Handy–Bessis bounds for the well 2 exp(2x) + 3 exp(x) + exp(−x) + 20 exp(−2x) + 0.25 exp(−3x)

A particle on the whole line has H = p² + V, with V = 2 exp(2x) + 3 exp(x) + exp(−x) + 20 exp(−2x) + 0.25 exp(−3x) and ħ = 2m = 1. Bound the lowest level, E₀.

Bounds, including derived ones, are rounded outwards (lower ones down, upper ones up). Widths come from the printed numbers.

In z = eˣ the potential is 2z² + 3z + z⁻¹ + 20z⁻² + 0.25z⁻³, and a prime is d/dx = z d/dz. The lowest state has no node, so μₜ = ∫zᵗψ dx are the moments of a positive measure. For a test function h, (H − E)h = R with
  R = −h″ + (2z² + 3z + z⁻¹ + 20z⁻² + 0.25z⁻³ − E)h.
At E = E₀, ∫Rψ dx = 0. Taking h = zᵗ for any integer t gives
  2μₜ₊₂ + 3μₜ₊₁ − [t² + E]μₜ + μₜ₋₁ + 20μₜ₋₂ + 0.25μₜ₋₃ = 0
With μ₀ = 1, in terms of E, μ₁, μ₋₁, μ₂ and μ₋₂,
  μ₋₃ = 4E − 12μ₁ − 4μ₋₁ − 8μ₂ − 80μ₋₂
  μ₋₄ = −12 − 320E + 952μ₁ + 324μ₋₁ + 4Eμ₋₁ + 640μ₂ + 6396μ₋₂
  μ₃ = −0.5 + 0.5μ₁ + 0.5Eμ₁ − 10μ₋₁ − 1.5μ₂ − 0.125μ₋₂
  μ₋₅ = 952 + 25584E − 76112μ₁ − 25916μ₋₁ − 320Eμ₋₁ − 51168μ₂ − 511344μ₋₂ + 4Eμ₋₂

Their Hankel matrix must be positive, also when weighted by z. Where that fails, some h has R > 0, which the integral above forbids at E₀. At E = 21,
  h = z³ + 50z² − 500z + 1570 − 1400z⁻¹ + 400z⁻²
  h″ = 9z³ + 200z² − 500z − 1400z⁻¹ + 1600z⁻²
  R = 2z⁵ + 103z⁴ − 880z³ + 391z² + 12980z − 35869.75 + 23582.5z⁻¹ + 19875z⁻² − 27207.5z⁻³ + 7650z⁻⁴ + 100z⁻⁵
R is positive for z > 0, with minimum 23 at z ≈ 1.66. As h > 0 too, the local energy E + R/h exceeds E, and E₀ > 21 (Barta).
At E = 27,
  h = z⁴ + 1000z³ − 15000z² + 84200z − 210200 + 227600z⁻¹ − 110000z⁻² + 20000z⁻³
  h″ = 16z⁴ + 9000z³ − 60000z² + 84200z + 227600z⁻¹ − 440000z⁻² + 180000z⁻³
  R = 2z⁶ + 2003z⁵ − 27043z⁴ + 87401z³ + 298220z² − 2527999.75z + 5922650 − 5192750z⁻¹ − 485350z⁻² + 3669450z⁻³ − 2123100z⁻⁴ + 372500z⁻⁵ + 5000z⁻⁶
R is positive for z > 0, with minimum 820 at z ≈ 1.03. Here h changes sign at z ≈ 0.776 and 3.38. Kept only where h < 0, so that hR < 0, the test function is a trial state of energy below E, so E₀ < 27.
The table has the best bounds found as more moments are used, each with an exactly checked h. Diagonalization guides the search for E. The interval's width is relative to the first excitation energy, E₁ − E₀ ≈ 11.6.

moments | matrix size | E₀ | width | seconds
z⁻³ to z³ | 4 | ≥ 18.3 | — | 0.02
z⁻⁴ to z⁴ | 5 | ≥ 18.8 | — | 0.03
z⁻⁵ to z⁵ | 6 | ≥ 21.7 | — | 0.03
z⁻⁶ to z⁶ | 7 | [22.1, 26.2] | 0.35 | 0.04
z⁻⁷ to z⁷ | 8 | [23.3, 25.8] | 0.22 | 0.05
z⁻⁸ to z⁸ | 9 | [23.53, 24.29] | 0.066 | 0.06
z⁻¹⁰ to z¹⁰ | 11 | [23.90, 24.03] | 0.011 | 0.09
z⁻¹² to z¹² | 13 | [23.966, 23.986] | 0.0017 | 0.2
z⁻¹⁴ to z¹⁴ | 15 | [23.9755, 23.9787] | 2.8×10⁻⁴ | 0.2
z⁻¹⁶ to z¹⁶ | 17 | [23.97686, 23.97738] | 4.5×10⁻⁵ | 0.3

With moments from z⁻⁸ to z⁸: without the matrix weighted by z, only E₀ ≥ 16.2 is found.

Let E* be the lowest level for V = 2 exp(2x) + 1.5 exp(x) + exp(−x) + 20 exp(−2x) + 0.25 exp(−3x). With test functions h,
  R = −h″ + (2z² + 1.5z + z⁻¹ + 20z⁻² + 0.25z⁻³ − E)h
  2μₜ₊₂ + 1.5μₜ₊₁ − [t² + E]μₜ + μₜ₋₁ + 20μₜ₋₂ + 0.25μₜ₋₃ = 0
  μ₋₃ = 4E − 6μ₁ − 4μ₋₁ − 8μ₂ − 80μ₋₂
  μ₋₄ = −6 − 320E + 472μ₁ + 324μ₋₁ + 4Eμ₋₁ + 640μ₂ + 6396μ₋₂
  μ₃ = −0.5 + 0.5μ₁ + 0.5Eμ₁ − 10μ₋₁ − 0.75μ₂ − 0.125μ₋₂
At E = 18,
  h = z³ + 30z² − 300z + 940 − 900z⁻¹ + 300z⁻²
  h″ = 9z³ + 120z² − 300z − 900z⁻¹ + 1200z⁻²
  R = 2z⁵ + 61.5z⁴ − 582z³ + 771z² + 5360z − 17369.75 + 12497.5z⁻¹ + 11225z⁻² − 17465z⁻³ + 5775z⁻⁴ + 75z⁻⁵
R is positive for z > 0, with minimum 30 at z ≈ 1.73. Also h > 0, so E* > 18.
At E = 24,
  h = z⁴ + 2000z³ − 30000z² + 171000z − 440300 + 501000z⁻¹ − 257000z⁻² + 50000z⁻³
  h″ = 16z⁴ + 18000z³ − 120000z² + 171000z + 501000z⁻¹ − 1028000z⁻² + 450000z⁻³
  R = 2z⁶ + 4001.5z⁵ − 57040z⁴ + 231001z³ + 217920z² − 3923449.75z + 10376200 − 9838300z⁻¹ − 991250z⁻² + 8002925z⁻³ − 4964750z⁻⁴ + 935750z⁻⁵ + 12500z⁻⁶
R is positive for z > 0, with minimum 1100 at z ≈ 1.11. Here h changes sign at z ≈ 0.836 and 3.51, so E* < 24.
Moments from z⁻¹⁶ to z¹⁶ put E* in [21.33067, 21.33110], and E* − E₀ in [−2.64671, −2.64576].